Exactly solvable pieces for the spin-1 Heisenberg model on an eight-coordinated cubic net, J = (1, 1/4, 1/4)

Spins 1 sit on an infinite eight-coordinated cubic net. Its 3D cell has six sites (A1 to A6), and A2(0,−1,−1) is A2 shifted by (0,−1,−1) cells. Each cell's 24 bonds form three symmetry classes:
class 1, J₁ = 1: A1–A2, A1–A2(0,−1,−1), A3–A4, A3–A4(−1,−1,0), A5–A6, A5–A6(−1,0,−1) (making chains)
class 2, J₂ = 1/4: A1–A3(0,0,−1), A1–A4(−1,0,0), A1–A5(0,0,1), A1–A6, A2–A3, A2–A4(0,1,1), A2–A5(−1,0,0), A2–A6(−1,1,0), A3–A5, A3–A6(−1,−1,0), A4–A5(1,1,1), A4–A6(−1,0,0) (making a connected net)
class 3, J₃ = 1/4: A1–A2(0,0,−1), A1–A2(−1,−1,−1), A3–A4(0,−1,0), A3–A4(−1,−1,−1), A5–A6(0,1,0), A5–A6(0,0,−1) (making chains)
H = Σ J Sᵢ·Sⱼ counts each bond once, with ħ = 1. Bound the ground-state energy per site, e.

Decimal bounds are rounded outwards (lower ones down, upper ones up). Gaps and percentages come from the printed numbers.

Let cₖ be the mean of ⟨S·S⟩ over class k. The classes have 1, 2 and 1 bonds per site, so e = c₁ + (1/2)c₂ + (1/4)c₃. An operator inequality on a small piece, averaged over its symmetry copies, constrains c₁, c₂ and c₃ in any state. Minimizing e under such constraints gives a lower bound. A piece's sites are numbered as listed, and a sum of spins shares its letter with its quantum number.

Single bonds allow −2 ≤ c₁, c₂, c₃ ≤ 1, so e ≥ −7/2, with the optimum c = (−2, −2, −2).

Stars.
(a) On the three-arm star {A1, A2, A2(0,0,−1), A2(0,−1,−1)}, K = S₂+S₃+S₄ and T = S₁+K give S₁·K = (1/2)T(T+1) − (1/2)K(K+1) − 1, with minimum −4 at (K, T) = (3, 2) (next −3 at (2, 1), then −2 at (1, 0)). Its bonds 1–2, 1–4 (class 1) and 1–3 (class 3) give 2c₁ + c₃ ≥ −4, which the last optimum's −6 violates.
(b) On the four-arm star {A1, A2, A6, A3(0,0,−1), A2(0,−1,−1)}, K = S₂+S₃+S₄+S₅ and T = S₁+K give S₁·K = (1/2)T(T+1) − (1/2)K(K+1) − 1, with minimum −5 at (K, T) = (4, 3) (next −4 at (3, 2), then −3 at (2, 1)). Its bonds 1–2, 1–5 (class 1) and 1–3, 1–4 (class 2) give 2c₁ + 2c₂ ≥ −5, which the last optimum's −8 violates.
By (a) and (b), e = (1/4)(2c₁ + c₃) + (1/4)(2c₁ + 2c₂) ≥ −1 − 5/4 = −9/4, now at c = (−3/2, −1, −1).

Simplices gain nothing, as c = (−3/2, −1, −1) still satisfies the one inequality kept for these pieces: 2c₂ + c₃ ≥ −3, from equal weights on the triangle {A1, A2(0,0,−1), A3(0,0,−1)}.

Pieces with weighted inner bonds.
(c) On the 5-site piece {A1, A2, A2(0,−1,−1), A6, A5(0,0,1)}, K = S₄+S₅, L = S₂+S₃+K and T = S₁+L give 2S₁·L + S₄·S₅ = T(T+1) − L(L+1) + (1/2)K(K+1) − 4, with minimum −9 at (K, L, T) = (1, 3, 2) and (2, 4, 3) (next −8 at (0, 2, 1)). Its bonds 1–2, 1–3 (class 1), 1–4, 1–5 (class 2) and 4–5 (class 3), counted with their weights, give 4c₁ + 4c₂ + c₃ ≥ −9, which the last optimum's −11 violates.
(d) The 5-site piece {A1, A2, A2(0,−1,−1), A2(0,0,−1), A3(0,0,−1)} has the levels of (c). Its bonds 1–2, 1–3 (class 1), 1–5, 4–5 (class 2) and 1–4 (class 3), counted with their weights, give 4c₁ + 3c₂ + 2c₃ ≥ −9, which the last optimum's −11 violates.
The new optimum also rests on a piece of an earlier kind.
(e) On the two-arm star {A1, A2, A2(0,−1,−1)}, K = S₂+S₃ and T = S₁+K give S₁·K = (1/2)T(T+1) − (1/2)K(K+1) − 1, with minimum −3 at (K, T) = (2, 1) (next −2 at (1, 0), then −1 at (1, 1) and (2, 2)). Its two bonds of class 1 give 2c₁ ≥ −3, which the last optimum's −3 just meets.
By (e), (c) and (d), e = (1/5)(2c₁) + (1/20)(4c₁ + 4c₂ + c₃) + (1/10)(4c₁ + 3c₂ + 2c₃) ≥ −3/5 − 9/20 − 9/10 = −39/20, now at c = (−3/2, −3/5, −3/5).

Trial states give upper bounds.
Point the spins in a plane, with A1 at 0°, A2 at 175°, A3 at 65°, A4 at 250°, A5 at 295°, A6 at 120°, and turn them by 20°, 355° and 350° per cell along the three axes. Then c₁ = (1/3)cos 170° + (2/3)cos 175°, c₂ = (1/12)cos 40° + (1/12)cos 50° + (1/12)cos 60° + (1/6)cos 75° + (1/12)cos 80° + (1/12)cos 100° + (1/12)cos 110° + (1/12)cos 120° + (1/6)cos 130° + (1/12)cos 150° and c₃ = (1/6)cos 165° + (1/3)cos 170° + (1/6)cos 175° + (1/3)cos 180°, so e ≤ −1.2631.
Put A2, A4 and A6 down and A1, A3 and A5 up in every cell. Then 6 of 6, 6 of 12 and 6 of 6 bonds are antiparallel, so c = (−1, 0, −1) and e ≤ −5/4 = −1.25.
On each antiparallel bond of class 1, with i up and j down, now apply exp(−2iθ SˣᵢSʸⱼ), and write s = sin θ, u = cos θ. These gates commute, and a partner of spin S shortens a site's mean spin by u^(2S). Summing 2S over a site's partners gives m = 4. With g = uᵐ⁻¹, a gated bond's ⟨S·S⟩ is multiplied by gᵢgⱼ + s(gᵢ + gⱼ), and any other's by u^(2S) for each partner that its ends don't share:
  c₁ = −u⁶ − 2su³
  c₂ = 0
  c₃ = −u⁸
At s = 0.22, c ≈ (−1.27016, 0, −0.82001) and e ≤ −1.4751.

Each row keeps the pieces above it, except in the last column. Gaps run from the exact fractions above to the −1.4751 of the gated state, relative to its magnitude.
pieces added | inequalities kept for these pieces (the strongest for each left side) | e ≥ | gap | e ≥ from these and single bonds
single bonds | 6 | −3.5000 | 137% | −3.5000
stars | 18 | −2.2500 | 53% | −2.2500
simplices | 1 | −2.2500 | 53% | −2.7500
pieces with weighted inner bonds | 80 | −1.9500 | 32% | −2.1500
The last column also rests on:
  for simplices, e = c₁ + (1/4)(2c₂ + c₃) ≥ −2 − 3/4 = −11/4
  for pieces with weighted inner bonds, e = (2/5)c₁ + (1/20)(4c₁ + 4c₂ + c₃) + (1/10)(4c₁ + 3c₂ + 2c₃) ≥ −4/5 − 9/20 − 9/10 = −43/20
Of the inequalities kept in all rows together, 93 aren't printed above, as no bound in the table needs them.

So −1.9500 ≤ e ≤ −1.4751. The gated state leaves slack 0.4597 in (e), 3.0994 in (c) and 2.2793 in (d). Multiplied by 1/5, 1/20 and 1/10, that is 19%, 33% and 48% of the gap of 0.4749. With e ≤ −1.4751, single bonds and the lettered inequalities force −1.500 ≤ c₁ ≤ −0.312; −1.550 ≤ c₂ ≤ 0.550.

Varying J₃ alone also uses:
  2c₃ ≥ −3, from equal weights on the two-arm star {A1, A2(0,0,−1), A2(−1,−1,−1)}
  2c₁ + 2c₃ ≥ −5, from equal weights on the four-arm star {A1, A2, A2(0,0,−1), A2(0,−1,−1), A2(−1,−1,−1)}
  2c₂ + 3c₃ ≥ −5, from weights 1 (1–2, 1–3, 1–4, 1–5, 4–5) on the 5-site piece {A1, A2(0,0,−1), A2(−1,−1,−1), A6, A5(0,0,1)}
  4c₁ + 10c₂ + 6c₃ ≥ −16, from weights 2 (1–2, 1–3, 1–4, 1–5, 1–6, 1–7, 1–8, 1–9, 8–9) and 1 (4–5, 6–7) on the 9-site piece {A1, A2, A2(0,−1,−1), A2(0,0,−1), A3(0,0,−1), A4(−1,0,0), A2(−1,−1,−1), A6, A5(0,0,1)}
The bound is then a broken line:
J₃ | optimal c | e ≥
0 to 1/8 | (−3/2, −1, 1) | −2 + J₃
1/8 to 1/3 | (−3/2, −3/5, −3/5) | −9/5 − (3/5)J₃
1/3 to 2/3 | (−3/2, −1/3, −1) | −5/3 − J₃
2/3 to 11/10 | (−37/26, −5/13, −14/13) | −21/13 − (14/13)J₃
11/10 to 7/4 | (−27/26, −4/13, −19/13) | −31/26 − (19/13)J₃
7/4 to 2 | (−1, −1/4, −3/2) | −9/8 − (3/2)J₃